Casimir inequalities for a spin-(5/2, ½) Heisenberg strip with two sites, one hexagon and two heptagons per cell

Each cell n ∈ ℤ has spins aₙ and bₙ of lengths 5/2 and ½ (ħ = 1), and

H = Σₙ [−2 (aₙ·bₙ₊₁ + bₙ·aₙ₊₂) + aₙ·aₙ₊₂].

Bound the ground-state energy per cell, e, in exact rationals by adding angular momenta.

Bounds are rounded outwards (lower ones down, upper ones up), but a fraction's decimal after ≈ is rounded to the nearest. The gap and percentages come from the printed bounds, and the one after “at most” is rounded up.

Averaged over n, let x = ⟨aₙ·bₙ₊₁ + bₙ·aₙ₊₂⟩/2 and y = ⟨aₙ·aₙ₊₂⟩, so that e = −4x + y. A block here is two groups of spins, with one coupling inside each and one between them. The pairs in a group of total length A add up to [A(A + 1) − Σs(s + 1)]/2, and groups of lengths A ≥ B have a scalar product in [−B(A + 1), AB]. A block's lowest level, averaged over its images under the lattice's symmetries, is a linear inequality on the means, and a linear program combines these.

Single bonds give x ≤ 5/4 and y ≥ −35/4, so e ≥ −5 − 35/4 = −55/4 = −13.75.

Blocks of three spins:
- a₃·(a₁ + a₅) ≥ −5/2×(5 + 1), so y ≥ −15/2 (the last optimum had −35/4).
Then e = −4x + y ≥ −5 − 15/2 = −25/2 = −12.5. An optimal point is x = 5/4, y = −15/2. Such blocks of four, five or six gain nothing in x and y alone.

Bring in the uncoupled p = ⟨aₙ·aₙ₊₁⟩, q = ⟨aₙ·aₙ₊₃⟩ and r = ⟨aₙ·aₙ₊₄⟩, which must cancel in the end:
- With a₁ + a₄ of length 0, 1, 2, 3, 4 or 5, −10 b₂·(a₁ + a₄) + a₁·a₄ is at least −35/4, −51/4, −63/4, −71/4, −75/4 or −75/4, so −20x + q ≥ −75/4.
- Of the 48 choices of length for a₁ + a₃ + a₅ and a₂ + a₄, −56 (a₂ + a₄)·(a₁ + a₃ + a₅) + 20 (a₁·a₃ + a₁·a₅ + a₃·a₅) + 105 a₂·a₄ is least at (½, 0), (15/2, 3) and (15/2, 4), the first giving 0 − 255 − 3675/4 = −4695/4, so 145y − 224p − 112q + 20r ≥ −4695/4.
- With a₁ + a₅ of length 0, 1, 2, 3, 4 or 5, 2 a₃·(a₁ + a₅) + a₁·a₅ is at least −35/4, −59/4, −79/4, −91/4, −95/4 or −95/4, so 4y + r ≥ −95/4.
- With a₁ + a₂ of length 0, 1, 2, 3, 4 or 5, −8 a₅·(a₁ + a₂) + 5 a₁·a₂ is at least −175/4, −235/4, −275/4, −295/4, −295/4 or −275/4, so 5p − 8q − 8r ≥ −295/4.
Then e = (1/5)(−20x + q) + (4267/11760)y + (1/2352)(145y − 224p − 112q + 20r) + (141/980)(4y + r) + (2/105)(5p − 8q − 8r) ≥ −15/4 − 4267/1568 − 1565/3136 − 2679/784 − 59/42 = −110941/9408 ≈ −11.7922.

All two-group blocks of up to six among nine consecutive spins (ordered a₁, b₁, a₂, …), with 12 unknowns, give e ≥ −11.7339 from 8 inequalities, a separate certificate that is not printed. The uncoupled p, q and r were picked with hindsight, by trying subsets of the means in this program's certificate.

From above, take products of blocks in which two groups at full length are coupled to their least total spin. The projection theorem gives the moments, and a bond between blocks has their product. Periods of 1, 2, 3 and 4 cells were searched.
- Single spins, repeated every four cells: point a₁, a₂, b₂, b₃, b₄ up and b₁, a₃, a₄ down. Then x = (6×5/4 − 2×5/4)/8 = 5/8 and y = −25/4, so e ≤ −35/4 = −8.75.
- Pairs: nothing lower was found.
- Up to five spins: nothing lower was found.

Numerically, locally translation-invariant density matrices on 7 spins certify e ≥ −11.939 (4 s for the best cluster tried), and a matrix-product state of bond dimension 32 certifies e ≤ −10.655 (4 s). The gap between the rational bounds −11.7339 (from all two-group blocks) and −35/4 is 2.98, about 28% of |e| ≈ 10.655. By the numerical bounds, the rational lower bound's own error is at most 37% of that gap.

The matrix-product state has x = 0.9809, y = −6.7316, p = −0.6551, q = 1.7204 and r = 5.1205 (uncertified). Its excess over −110941/9408, which includes its own error, is the sum of each inequality's slack times its multiplier:

inequality | slack | multiplier | product
−20x + q ≥ −75/4 | 0.8524 | 1/5 | 0.1705
y ≥ −15/2 | 0.7684 | 4267/11760 | 0.2788
145y − 224p − 112q + 20r ≥ −4695/4 | 254.1356 | 1/2352 | 0.1081
4y + r ≥ −95/4 | 1.9441 | 141/980 | 0.2797
5p − 8q − 8r ≥ −295/4 | 15.7473 | 2/105 | 0.2999

These products, from the rounded means, add up to 1.1370.